The fourth gap of the optical superlattice 2 cos 2x − cos 4x + 4 cos 10x

An atom on the infinite line has H = −d²/dx² + V with V = 2 cos 2x − cos 4x + 4 cos 10x, of period π, in recoil units. Bound the gap between bands 4 and 5.

Bounds are rounded outwards (lower ones down, upper ones up). Percentages, and bounds on the gap for this V, come from the printed numbers.

V is even, so by Floquet theory gap n lies between the levels aₙ and bₙ that grow out of cos nx and sin nx. Here they are a₄ and b₄, of period π. Adding the amplitudes gives V ≥ v = −7.

a₄ is the third level among 1, cos 2x, cos 4x, …, where
V × 1 = 2 cos 2x − cos 4x + 4 cos 10x
V cos 2x = 1 − 0.5 cos 2x + cos 4x − 0.5 cos 6x + 2 cos 8x + 2 cos 12x
V cos 4x = −0.5 + cos 2x + 3 cos 6x − 0.5 cos 8x + 2 cos 14x
V cos 6x = −0.5 cos 2x + 3 cos 4x + cos 8x − 0.5 cos 10x + 2 cos 16x
Twice the mean of f(H − E)g, for f and g up to cos 6x, is the matrix

  [−2E, 2, −1, 0]
  [2, 3.5 − E, 1, −0.5]
  [−1, 1, 16 − E, 3]
  [0, −0.5, 3, 36 − E]

At E = 15.674 its pivots in Gaussian elimination (exact in sign) are −31.3, −12.0, 0.431 and −0.0136. As three are negative, min–max gives a₄ < 15.674. On the omitted waves H − E ≥ q² + v − E, where q ≥ 8 is the wave number. So the Schur complement is at least the matrix minus Σ uuᵀ/(q² + v − E), with u each wave's column of couplings. For the lower bound take E = 15.645:

omitted | u | denominator
cos 8x | (0, 2, −0.5, 1) | 64 − 7 − 15.645 = 41.355
cos 10x | (4, 0, 0, −0.5) | 100 − 7 − 15.645 = 77.355
cos 12x | (0, 2, 0, 0) | 144 − 7 − 15.645 = 121.355
cos 14x | (0, 0, 2, 0) | 196 − 7 − 15.645 = 173.355
cos 16x | (0, 0, 0, 2) | 256 − 7 − 15.645 = 233.355

The entries that change are
(1, 1): −31.29 − 16/77.355 ≈ −31.49684
(1, 4): 0 + 2/77.355 ≈ 0.02585
(2, 2): −12.145 − 4/41.355 − 4/121.355 ≈ −12.27468
(2, 3): 1 + 1/41.355 ≈ 1.02418
(2, 4): −0.5 − 2/41.355 ≈ −0.54836
(3, 3): 0.355 − 0.25/41.355 − 4/173.355 ≈ 0.32588
(3, 4): 3 + 0.5/41.355 ≈ 3.01209
(4, 4): 20.355 − 1/41.355 − 0.25/77.355 − 4/233.355 ≈ 20.31045

The pivots become −31.5, −12.1, 0.434 and 0.0188. As only two are negative, a₄ ≥ 15.645.

b₄ is the second level among sin 2x, sin 4x, sin 6x, …, where
V sin 2x = 0.5 sin 2x + sin 4x − 0.5 sin 6x − 2 sin 8x + 2 sin 12x
V sin 4x = sin 2x − sin 6x − 0.5 sin 8x + 2 sin 14x
V sin 6x = −0.5 sin 2x − sin 4x + sin 8x − 0.5 sin 10x + 2 sin 16x
V sin 8x = −2 sin 2x − 0.5 sin 4x + sin 6x + sin 10x − 0.5 sin 12x + 2 sin 18x
Up to sin 8x the matrix is

  [4.5 − E, 1, −0.5, −2]
  [1, 16 − E, −1, −0.5]
  [−0.5, −1, 36 − E, 1]
  [−2, −0.5, 1, 64 − E]

At E = 16.025 its pivots are −11.5, 0.0618, 2.37 and −3.67. As two are negative, b₄ < 16.025. For the lower bound take E = 16.001:

omitted | u | denominator
sin 10x | (0, 0, −0.5, 1) | 100 − 7 − 16.001 = 76.999
sin 12x | (2, 0, 0, −0.5) | 144 − 7 − 16.001 = 120.999
sin 14x | (0, 2, 0, 0) | 196 − 7 − 16.001 = 172.999
sin 16x | (0, 0, 2, 0) | 256 − 7 − 16.001 = 232.999
sin 18x | (0, 0, 0, 2) | 324 − 7 − 16.001 = 300.999

The entries that change are
(1, 1): −11.501 − 4/120.999 ≈ −11.5340581
(1, 4): −2 + 1/120.999 ≈ −1.9917355
(2, 2): −0.001 − 4/172.999 ≈ −0.0241215
(3, 3): 19.999 − 0.25/76.999 − 4/232.999 ≈ 19.9785857
(3, 4): 1 + 0.5/76.999 ≈ 1.0064936
(4, 4): 47.999 − 1/76.999 − 0.25/120.999 − 4/300.999 ≈ 47.9706576

The pivots become −11.5, 0.0626, 2.60 and 1.75. As only one is negative, b₄ ≥ 16.001.

So 0.327 ≤ b₄ − a₄ ≤ 0.38. With other numbers of waves in each sector:

waves | a₄ | b₄ | uncertainty/gap | time
3 | [15.43, 16.11] | [15.999, 16.033] | 201% | 3 ms
4 | [15.645, 15.674] | [16.001, 16.025] | 15% | 9 ms
5 | [15.646, 15.670] | [16.001, 16.025] | 14% | 2 ms
6 | [15.646, 15.670] | [16.001, 16.025] | 14% | 2 ms
7 | [15.646, 15.669] | [16.002227, 16.002269] | 6.5% | 2 ms
8 | [15.64705, 15.64745] | [16.0022291, 16.0022332] | 0.11% | 2 ms
9 | [15.6470684, 15.6470716] | [16.00222920, 16.00223011] | 0.0012% | 2 ms
10 | [15.64706845, 15.64706935] | [16.00222920, 16.00223011] | 0.00051% | 2 ms

The gap therefore lies in [0.35515985, 0.35516166]. Against b₄ ≈ 16.002229 (from a more precise calculation), the upper bound from four waves, 16.024449, is 0.022220 too high and the lower one, 16.001291, is 0.000938 too low. Using the smallest denominator throughout would leave it 0.029686 too low. Aronszajn's projection of V − v on the same waves leaves it 0.000860 too low.

Perturbatively, a₄ − b₄ is about twice the amplitude for scattering from wave number −4 to 4. Keeping only forward steps:
−4 → −2 → 0 → 2 → 4: 1×1×1×1/(12×16×12) ≈ 0.0004340
−4 → −2 → 0 → 4: 1×1×(−0.5)/(12×16) ≈ −0.002604
−4 → −2 → 2 → 4: 1×(−0.5)×1/(12×12) ≈ −0.003472
−4 → 0 → 2 → 4: (−0.5)×1×1/(16×12) ≈ −0.002604
−4 → 0 → 4: (−0.5)×(−0.5)/16 ≈ 0.01563
Twice their sum is about 0.0148, with the wrong sign.

Changing one amplitude:

amplitude of cos 10x | a₄ − b₄
−4 | [0.384, 0.385]
0 | [0.0146, 0.0147]
2 | [−0.174, −0.173]
4 | [−0.356, −0.355]
8 | [−0.684, −0.683]
12 | [−0.949, −0.948]

The change of sign proves that gap 4 closes for some amplitude between 0 and 2.